Seven quantum particles joined as a network of 12 bonds: bounds from springs

Seven distinguishable particles of mass 1 move in the three-dimensional continuum at zero total momentum. They are bonded along 14, 15, 16, 17, 23, 25, 26, 34, 35, 45, 47, 67, and H = Σpᵢ²/2mᵢ + Σ_bonds v(r), with ħ = 1. Bound the ground-state energy E for v = −1/r and v = r.

Bounds are rounded outwards (lower ones down, upper ones up), and the constants in their formulas in the safe direction. Percentages come from the printed numbers.

If the kinetic energy is at least Σap², with each p conjugate to its bond, then E is at least the sum of the lowest levels e(a) of ap² + v. The naive split divides each particle's 1/2m equally among its bonds. Any springs kr²/2 on the bonds give a split that wastes nothing: if their ground state has ⟨r²⟩ = (3/2)D on a bond, then a = kD²/2 and p = Σₗ⟨rₗ·r⟩pₗ/⟨r²⟩ (optimized Hall–Post). In the tables D, a and e are rounded down in turn, and sums count each bond of a row. For k = 1 the normal modes' z = ω² solve (z − 4)(z² − 8z + 14)(z³ − 12z² + 44z − 46) = 0, and are 1.79, 2.59, 4, 4.54, 5.41, 5.68, so Σω = ΣD ≈ 11.8.
bonds | naive a | D | a
14, 45 | 1/8 + 1/8 = 1/4 | 0.917535 | 0.420935
15 | 1/8 + 1/8 = 1/4 | 0.948564 | 0.449886
16, 25 | 1/8 + 1/6 = 7/24 | 0.981954 | 0.482116
17, 35 | 1/8 + 1/6 = 7/24 | 0.959458 | 0.460279
23, 67 | 1/6 + 1/6 = 1/3 | 1.028791 | 0.529205
26 | 1/6 + 1/6 = 1/3 | 1.071884 | 0.574467
34, 47 | 1/6 + 1/8 = 7/24 | 0.994019 | 0.494036

For v = −1/r, scaling gives e(a) = −0.25/a. The best springs obey k ∝ 1/D^(3/2), solved by iteration (0.06 s) and rounded.
bond | naive e | e at k = 1 | tuned k | D | a | e
14 (×2) | −1.0000 | −0.5940 | 1 | 0.9507 | 0.4519 | −0.5533
15 | −1.0000 | −0.5557 | 0.94 | 0.9917 | 0.4622 | −0.5409
16 (×2) | −0.8572 | −0.5186 | 0.8 | 1.1022 | 0.4859 | −0.5146
17 (×2) | −0.8572 | −0.5432 | 0.88 | 1.0374 | 0.4735 | −0.5280
23 (×2) | −0.7500 | −0.4725 | 0.72 | 1.1822 | 0.5031 | −0.4970
26 | −0.7500 | −0.4352 | 0.64 | 1.2799 | 0.5242 | −0.4770
34 (×2) | −0.8572 | −0.5061 | 0.83 | 1.0778 | 0.4820 | −0.5187
Summing over bonds gives E ≥ −10.3932 (naive), −6.2597 (k = 1) and −6.2411 (tuned k). Parabolas α + 0.119 kr²/2 that touch v lie above it, so envelope theory gives Σα + (3/2)Σω ≤ −8.3273 + 16.1009 × √0.119, and E ≤ −2.7730. A Gaussian with variances sD has ⟨H⟩ ≤ 4.0253/s − 9.2344/√s, so E ≤ −5.2961 at s = 0.76. Write it as exp(−ρ²/4s). Any function of this hyperradius ρ sees at most −0.89452∇² − 37.518/ρ in 18 dimensions, the operator that reproduces those terms, so E ≤ −5.4449.
Thus −6.2411 ≤ E ≤ −5.4449. Relative to the best upper bound, the three splits fall short by 91%, 15% and 15%, and the envelope misses by 49%. Tuning the springs closes 2% of the gap left at k = 1.

For v = r, scaling gives e(a) ≥ 2.3381 a^(1/3). The best springs obey k ∝ 1/√D, solved by iteration (0.07 s) and rounded.
bond | naive e | e at k = 1 | tuned k | D | a | e
14 (×2) | 1.472 | 1.75227 | 1 | 0.925256 | 0.428049 | 1.76208
15 | 1.472 | 1.79155 | 0.98 | 0.959250 | 0.450878 | 1.79287
16 (×2) | 1.550 | 1.83335 | 0.96 | 1.005099 | 0.484907 | 1.83688
17 (×2) | 1.550 | 1.80524 | 0.97 | 0.976538 | 0.462508 | 1.80815
23 (×2) | 1.621 | 1.89120 | 0.93 | 1.060280 | 0.522750 | 1.88348
26 | 1.621 | 1.94365 | 0.91 | 1.113100 | 0.563741 | 1.93147
34 (×2) | 1.550 | 1.84834 | 0.96 | 1.012185 | 0.491768 | 1.84551
Summing over bonds gives E ≥ 18.579 (naive), 21.99600 (k = 1) and 21.99654 (tuned k). Parabolas α + 0.805 kr²/2 that touch v lie above it, so envelope theory gives Σα + (3/2)Σω ≤ 7.763 + 17.315 × √0.805, and E ≤ 23.299. A Gaussian with variances sD has ⟨H⟩ ≤ 4.3288/s + 19.168 √s, so E ≤ 22.061 at s = 0.589. Functions of its hyperradius see at most −0.96196∇² + 4.5811 ρ in 18 dimensions, so E ≤ 22.047.
Thus 21.99654 ≤ E ≤ 22.047. Relative to the best upper bound, the three splits fall short by 16%, 0.23% and 0.23%, and the envelope misses by 5.7%. Tuning the springs closes 1% of the gap left at k = 1.